Barta's bound for the Heisenberg model on a 12-site fragment of the body-centred cubic lattice

For 12 spins 1/2, H = Σ Sᵢ·Sⱼ over 22 bonds: 1–2, 1–3, 1–4, 2–5, 2–6, 2–7, 3–5, 3–7, 4–6, 4–7, 4–8, 5–9, 6–9, 6–10, 6–11, 7–9, 7–11, 8–10, 8–11, 9–12, 10–12, 11–12. Bound the lowest energy E with total Sᶻ = 0, and the step from E to the lowest energy with Sᶻ = 1.

Bounds are rounded outwards (lower ones down, upper ones up) unless marked “about”. Errors and the step's range come from the printed bounds.

Rotating the sublattice {1,5,6,7,8,12} by π about z (Marshall) makes every exchange element −1/2, so E ≥ min Hψ/ψ for any ψ > 0 on the 924 configurations with 6 spins down. By Lieb–Mattis the ground state has spin (6 − 6)/2 = 0, so E is its energy. If a counts antiparallel bonds, ψ = 1 has Hψ/ψ = 5.5 − a. As a is at most 22 and averages 22×2×6×6/(12×11) = 12, −16.5 ≤ E ≤ −6.500.

Take ψ = tᵃ with t = 1.24. Exchanging an antiparallel bond's spins adds −½t^(the change in a) to the diagonal energy. The worst configuration at each a:
a | configurations | down spins of the worst | Hψ/ψ
22 | 2 | {2,3,4,9,10,11} | −5.5 − ½(4t⁻⁴ + 8t⁻⁵ + 2t⁻⁶ + 8t⁻⁷) ≥ −8.873
18 | 8 | {1,5,6,7,8,10} | −3.5 − ½(t⁴ + t⁻¹ + 4t⁻³ + 2t⁻⁴ + 7t⁻⁵ + t⁻⁶ + 2t⁻⁷) ≥ −8.111
17 | 20 | {1,5,6,7,10,11} | −3 − ½(2t + 2 + 2t⁻¹ + 5t⁻³ + 3t⁻⁴ + 3t⁻⁵) ≥ −8.504
16 | 16 | {1,4,5,7,10,11} | −2.5 − ½(2t + 6t⁻¹ + 4t⁻² + 2t⁻³ + 2t⁻⁴) ≥ −8.408
15 | 64 | {2,3,4,6,9,10} | −2 − ½(t⁷ + 2 + 2t⁻¹ + 7t⁻³ + 3t⁻⁴) ≥ −8.531
14 | 72 | {2,3,7,8,9,10} | −1.5 − ½(2t³ + 2t + 3 + 4t⁻¹ + t⁻² + 2t⁻³) ≥ −8.610
13 | 136 | {1,4,5,6,9,11} | −1 − ½(t⁴ + 5t + 2 + 5t⁻¹) ≥ −8.299
12 | 224 | {3,4,6,7,9,10} | −0.5 − ½(4t³ + 4t + 4) ≥ −8.794
11 | 176 | {2,4,6,7,9,10} | −½(t⁵ + t⁴ + t³ + 6t + 2) ≥ −8.322
10 | 126 | {1,2,4,5,6,10} | 0.5 − ½(2t⁵ + 2t³ + 2t² + 2t + 2) ≥ −8.116
9 | 52 | {1,2,4,6,7,9} | 1 − ½(t⁵ + t⁴ + 4t³ + 2t² + t) ≥ −7.619
8 | 24 | {1,2,4,6,8,10} | 1.5 − ½(2t⁵ + 2t⁴ + 4t³) ≥ −7.610
6 | 4 | {1…5,7} | 2.5 − ½(2t⁵ + 4t³) ≥ −4.245
So E ≥ −8.873. Raising t worsens the row a = 12, and lowering it a = 22. Numerically, those values of a hold 11% and 23% of the true state's weight.

For comparison, H is the sum of the stars of 3 and 5 bonds around {1,5,6,7,8,12}, with the minima −(3 + 2)/4 and −(5 + 2)/4, so E ≥ −4×1.25 − 2×1.75 = −8.5.

The eigenvector certifies −8.06226 ≤ E ≤ −8.06225. Barta's and Rayleigh's bounds, each optimized, with parameters counted after symmetry and errors relative to that upper end:
  tᵃ (1 parameter): −8.829 (9.5%) and −7.871 (2.4%)
  a factor per bond (7 parameters): −8.536 (5.9%) and −7.952 (1.4%)
  + pairs at distance 2 (18 parameters): −8.371 (3.8%) and −8.016 (0.57%)
  + all pairs (19 parameters): −8.341 (3.5%) and −8.020 (0.52%)
Rayleigh's best t is about 1.308, and at its unrounded value Barta's bound is about −9.7.

With 5 spins down, such functions give [−7.693, −7.376]. So by them alone the singlet–triplet gap lies between −7.693 + 8.02 = 0.327 and −7.376 + 8.341 = 0.965. That sector's eigenvector certifies [−7.39440, −7.39439], and the two eigenvectors narrow the difference to [0.66785, 0.66787].